The occupation of π₆ in hydantoin from density matrices under an energy cap

Hydantoin, C₃H₄N₂O₂, has the SMILES O=C1CNC(=O)N1, whose order numbers its heavy atoms. Its heavy atoms are held planar, with these (x, y, z) in Å and their images under x → −x: O1 (0, 0.94, 2.23), C2 (0, 0.52, 1.10), C3 (0, −0.95, 0.65), N4 (0, −0.84, −0.80), C5 (0, 0.46, −1.24), O6 (0, 0.87, −2.38), N7 (0, 1.25, −0.07), H on C3 (−0.89, −1.46, 1.04). The other hydrogens lie on the outer bisectors, with N–H = 1.01 Å. π means odd in x. Ĥ is the Coulomb Hamiltonian of 10 π electrons (42 more are frozen) in 8 orbitals: π₁² π₂² π₃² π₄² π₅² of Hartree–Fock (RHF) in cc-pVDZ, and the 3 virtual π combinations closest to the STO-3G space. Its rounded integrals define a finite-basis problem, not the continuum one. Energies are in mEh, with totals counted from E(RHF) = −374.636 Eh. The Fock levels are π₁ −692 (27% on C3), π₂ −589, π₃ −562 (37% on O1), π₄ −436 (45% on N7), π₅ −416 (60% on N4), π₆ 222 (42% on C2), π₇ 316 (42% on C5) and π₈ 618 (47% each on C3 and H). Percentages are uncertified weights of orbitals on atoms (all H together) and, below, of vectors in excitations i → a of the RHF determinant (only the largest are listed).

ψ is the lowest of 1176 ¹A′ states (in Cs), and A is the occupation of π₆, the number of electrons in that orbital. Operators are projected on these states. Enclose ⟨A⟩ in ψ by semidefinite programs over the 1108 elements of the one- and two-electron density matrices, given the electron number N, the spin S and an upper bound U on the energy. Bounds are rounded outwards. Widths are taken from the printed bounds; other table entries, intermediate steps and diagnostics use unrounded values.

The one-electron matrix of A has the rounded eigenvalues 0 (×7), 1. Filling the unrounded ones from either end with 5 pairs gives A₋ = 0 ≤ A ≤ A₊ = 2. Every state has ⟨O†O⟩ ≥ 0 for O ~ aa (D), a†a† (Q) and a†a (G), and ⟨O†O + OO†⟩ ≥ 0 for aaa (T1). For O ~ a†a that keep its spin and spatial symmetry, the eigenstate ψ also obeys 28 Brillouin equations ⟨[Ĥ, O]⟩ = 0 (B) and, being the lowest, stability, ⟨[O†, [Ĥ, O]]⟩ ≥ 0 (St). So ⟨A⟩ lies between the extremes of A over all density matrices that pass these tests and have ⟨Ĥ⟩ ≤ U; no gap is needed. With U = −49.70, from full CI, verified dual solutions give these intervals, whose widths are in units of 0.0467, the distance from RHF's 0 to the uncertified true 0.0467:
conditions | largest block | seconds | energy ≥ | ⟨A⟩ | width
D and occupations ≤ 2 | 36 | 1.1 | −3815 | [A₋, A₊] | 43
DQ | 36 | 2.1 | −88 | [0.00, 0.57] | 12
DQG | 64 | 3.6 | −52.8 | [0.023, 0.093] | 1.5
DQG + B | 64 | 3.7 | −52.8 | [0.024, 0.093] | 1.5
DQG + T1 | 168 | 10 | −51.0 | [0.030, 0.073] | 0.92
DQG + T1 + B | 168 | 10 | −51.0 | [0.030, 0.072] | 0.90

B removes under 3% of the DQG width. It cannot raise the energy bound, since the relaxed set is closed under orbital rotations. T1 takes the distance from that bound to U from 3.1 to 1.3, for which a square-root law predicts a width of 0.07×√(1.3/3.1) ≈ 0.045; it is 0.043. Keeping occupations between 0 and 2, DQG + B gives [0.022, 0.101] without D, [0.01, 0.25] without Q and [0.00, 0.57] without G.

On states of this N and S, with the squares O†O sorted by O's spin, the DQG certificates read, with rounded multipliers, A − 0.023 ⪰ 0.00382(U − Ĥ) + squares, whose mean in ψ includes 43% from singlet G, 18% from triplet G and 15% from singlet Q; and 0.093 − A ⪰ 0.00751(U − Ĥ) + squares, whose mean in ψ includes 38% from singlet G, 23% from singlet Q and 19% from triplet G. DQG's extreme one-electron density matrices (uncertified) differ most in:
element | of A | at the minimum | in ψ | at the maximum
π₆ | 1 | 0.024 | 0.047 | 0.093
π₃–π₆ | 0 | 0.027 | 0.049 | 0.079
π₃ | 0 | 1.983 | 1.971 | 1.952
π₅–π₆ | 0 | 0.009 | 0.022 | 0.040
The minimum has |⟨[Ĥ, O]⟩| = 14 for the rotation of π₃ into π₆, and a violated doublet T1 condition, led by a(π₂) a(π₇) a(π₈). The maximum has |⟨[Ĥ, O]⟩| = 21 for the rotation of π₃ into π₆, and a violated doublet T1 condition, led by a(π₄) a(π₆) a(π₆).

Looser caps give these intervals, beside the extremes over genuine states under the same cap:
cap U | all ¹A′ states (uncertified) | DQG | DQG + B | DQG + B + St
none | – | [A₋, A₊] | [A₋, A₊] | [A₋, 1.88]
0 (RHF) | [0.00, 0.27] | [A₋, 0.31] | [A₋, 0.30] | [A₋, 0.30]
−48.3 (CISD) | [0.028, 0.071] | [0.019, 0.103] | [0.019, 0.102] | [0.019, 0.102]
−49.70 (full CI) | [0.0449, 0.0487] | [0.023, 0.093] | [0.024, 0.093] | [0.024, 0.093]